Temple and Schur bounds for Fe₄ as a centred triangle

All 4 sites are Fe³⁺ (s = 5/2). H = Σ J Sᵢ·Sⱼ over 6 bonds (model values, cm⁻¹):
J = 60 on 2–3, 2–4
J = 40 on 3–4
J = 20 on 1–2, 1–3
J = 18 on 1–4
Bound E(S), the lowest energy of total spin S, and find the ground state's spin.

Bounds are rounded outwards (lower ones down, upper ones up), and the squared elements w and the terms of Schur's sum are rounded up. Errors and differences come from the printed numbers.

With S(…) summing spins, H is H₀ = 40 S₃·S₄ + 60 S₂·S(3,4) + 20 S₁·S(2,3,4) plus V = −2 S₁·S₄. If S(3,4) and S(2,3,4) have spins a and b, H₀ has Kambe's levels ε = −10 a(a+1) + 20 b(b+1) + 10 S(S+1) − 700. Also −2 S₁·S₄ ≥ −2×(5/2)×(5/2) = −12.5.

By Weyl, a sector's nth level is at least its nth ε − 12.5; ρ is this bound for n = 2. Its first Kambe state has ⟨H⟩ = η ≥ E, where each bond of V adds J × projection factors × the dot product of the groups it joins. V's squared elements w to other states follow from 6j symbols, and only nonzero ones are listed. Temple gives E ≥ η − Σw/(ρ − η) if η < ρ. The Schur complement gives E ≥ L if L < ρ and Σ w/(ε − 12.5 − L) ≤ η − L.

S = 0, 6 multiplets: (a, b) = (5, 5/2) at ε = −825, (4, 5/2) at −725, (3, 5/2) at −645, (2, 5/2) at −585, …
  η = −825 − 2×(6/7)×(−35/4) = −810, and ρ = −737.5.
  To (4, 5/2) at −725: w = 2²×275/144 < 7.639
  Temple: E ≥ −810 − 7.639/72.5 ≥ −810.1054.
  Schur: L = −810.1053 works, as 7.639/72.6053 ≤ 0.10522 ≤ 0.1053.

S = 1, 15 multiplets: (a, b) = (4, 3/2) at ε = −805, (5, 5/2) at −805, (3, 3/2) at −725, (4, 5/2) at −705, …
  η = −805 − 2×(−21/4) = −794.5. The lowest ε is degenerate, so Weyl's E ≥ −817.5 stands.

Diagonalization certifies −810.080468 ≤ E(0) ≤ −810.080467. Errors from that upper end, relative to η − E ≈ −810 + 810.080467 = 0.080467, with Schur and Ritz keeping the lowest Kambe states exactly:
  Weyl: ≥ −837.5 (34076%)
  Temple: ≥ −810.1054 (31%)
  1 state: ≥ −810.1053 (31%), ≤ −810 (100%)
  2 states: ≥ −810.080483 (0.020%), ≤ −810.08034 (0.16%)

For other spins Weyl gives E(2) ≥ −777.5 from (4, 3/2), E(3) ≥ −717.5 from (4, 3/2), E(4) ≥ −637.5 from (4, 3/2), and no less for the rest. That leaves S = 0 and 1 open. With every sector diagonalized, E(0) ≤ −810.080467 and any other spin has E ≥ −796.19286, so 0 is lowest, by at least 13.887607 cm⁻¹.